Gap at charge neutrality of a Dirac cone in a centred rectangular superlattice with plane group c2mm

In the infinite plane, H = σ·p + U + mσz with p = −i∇ and

U = 0.4 C₁ + 0.3 C₂
m = 0.1
C₁ = cos x cos y
C₂ = cos 2y

The coordinates are the phases of the reciprocal basis vectors b₁ and b₂, the second anticlockwise of the first, and energies are in units of ħ|b₁| times the cone's velocity. Reciprocal vectors G = (h, j) have integer entries with h + j even, and |G|² = h² + 0.75j². Number the bands in order as …, −1, 1, …, continuing from the bare cones. Bound Δ = min E₁(k) − max E₋₁(k).

Bounds, including those on ‖W‖ and |k| below, are rounded outwards (lower ones down, upper ones up). Percentages and bounds on Δ come from the printed numbers.

Subdivision and term-by-term estimates bound the two entries of W = U + mσz: −0.27 ≤ 0.1 + 0.4 C₁ + 0.3 C₂ ≤ 0.8 and −0.47 ≤ −0.1 + 0.4 C₁ + 0.3 C₂ ≤ 0.6. So ‖W‖ ≤ 0.8.

H has no lowest level, so a truncated matrix A gives no bound by itself. In the window |E| < 0.93, and for |k| ≤ 0.875, an omitted wave keeps a margin d = |G| − 0.875 − 0.8 − 0.93. If every d is positive, the omitted block of H − E has an inverse between ±1/d, even while W is being switched on. So by the Schur complement, with N states kept, bands −1 and 1 lie between levels N/2 and N/2 + 1 of A − R and the same levels of A + R, where R = Σ W|p⟩⟨p|W/d over the omitted states. A bound counts only if it falls inside the window. Where a coarse search puts the edges:

states | least d | E₋₁ at Γ, in A | certified | E₁ at Γ, in A | certified
18 | (√7 − 0.875) − 1.73 ≈ 0.04 | −0.0885 | [−0.104, −0.039] | 0.0965 | [0.079, 0.120]
46 | (√15.75 − 0.875) − 1.73 ≈ 1.36 | −0.08816 | [−0.08818, −0.08815] | 0.09646 | [0.09644, 0.09647]

In A, E₋₁ is too low with 18 states. The lattice's symmetries, with the spin turned to match and time reversed for each reflection, leave 1/4 of the zone, a quadrilateral with corners Γ = (0, 0), (0, 1), (7/8, 0) and (1/8, 1).

k | bare cones | E₋₁ | E₁
Γ | 0, 0 | [−0.089, −0.088] | [0.096, 0.097]
(1/2, 1/2) | −0.66, 0.66 | [−0.616, −0.614] | [0.631, 0.633]
(0, 1) | −0.87, 0.87 | [−0.771, −0.769] | [0.805, 0.806]
(7/8, 0) | −0.88, 0.88 | [−0.755, −0.753] | [0.764, 0.765]

A is affine in k. On a triangle, the top Ritz value of A + R in the centre's states up to band −1 is convex, and so greatest at a corner. Six triangles give E₋₁ ≤ −0.013:

corners | top Ritz value there
Γ, (0, 1), (1/16, 1/2) | −0.013, −0.734, −0.425
Γ, (7/16, 0), (1/2, 1/2) | −0.018, −0.378, −0.591
Γ, (1/2, 1/2), (1/16, 1/2) | −0.018, −0.590, −0.389
(1/16, 1/2), (0, 1), (1/8, 1) | −0.423, −0.764, −0.745
(1/16, 1/2), (1/2, 1/2), (1/8, 1) | −0.414, −0.552, −0.710
(7/16, 0), (7/8, 0), (1/2, 1/2) | −0.404, −0.716, −0.551

For E₁, add to A − R a large multiple of the projector on the centre's states up to band −1. By its rank, the least eigenvalue is still at most the level that bounds E₁. That is concave, and so least at a corner. Six triangles give E₁ ≥ 0.021:

corners | least eigenvalue there
Γ, (0, 1), (1/16, 1/2) | 0.021, 0.768, 0.435
Γ, (7/16, 0), (1/2, 1/2) | 0.026, 0.386, 0.605
Γ, (1/2, 1/2), (1/16, 1/2) | 0.026, 0.604, 0.399
(1/16, 1/2), (0, 1), (1/8, 1) | 0.433, 0.799, 0.756
(1/16, 1/2), (1/2, 1/2), (1/8, 1) | 0.424, 0.565, 0.718
(7/16, 0), (7/8, 0), (1/2, 1/2) | 0.412, 0.719, 0.564

Conversely, E₋₁ ≥ −0.088174 at Γ and E₁ ≤ 0.096464 there too, so Δ ≤ 0.184638. The slack is the distance to that, as a share of its size. Now bisect the worst cell repeatedly, each half keeping its parent's bound if that is better.

triangles | max E₋₁ ≤ | min E₁ ≥ | Δ ≥ | slack | time
6 + 6 | −0.013 | 0.021 | 0.034 | 82% | 85 ms
24 + 24 | −0.075 | 0.084 | 0.159 | 14% | 0.4 s
100 + 100 | −0.088153 | 0.096448 | 0.184601 | 0.020% | 1.4 s

So 0.184601 ≤ Δ ≤ 0.184638. Discarding the cells whose bounds rule them out puts the maximum within 0.0035 of Γ and the minimum within 0.0035 of Γ, up to symmetry.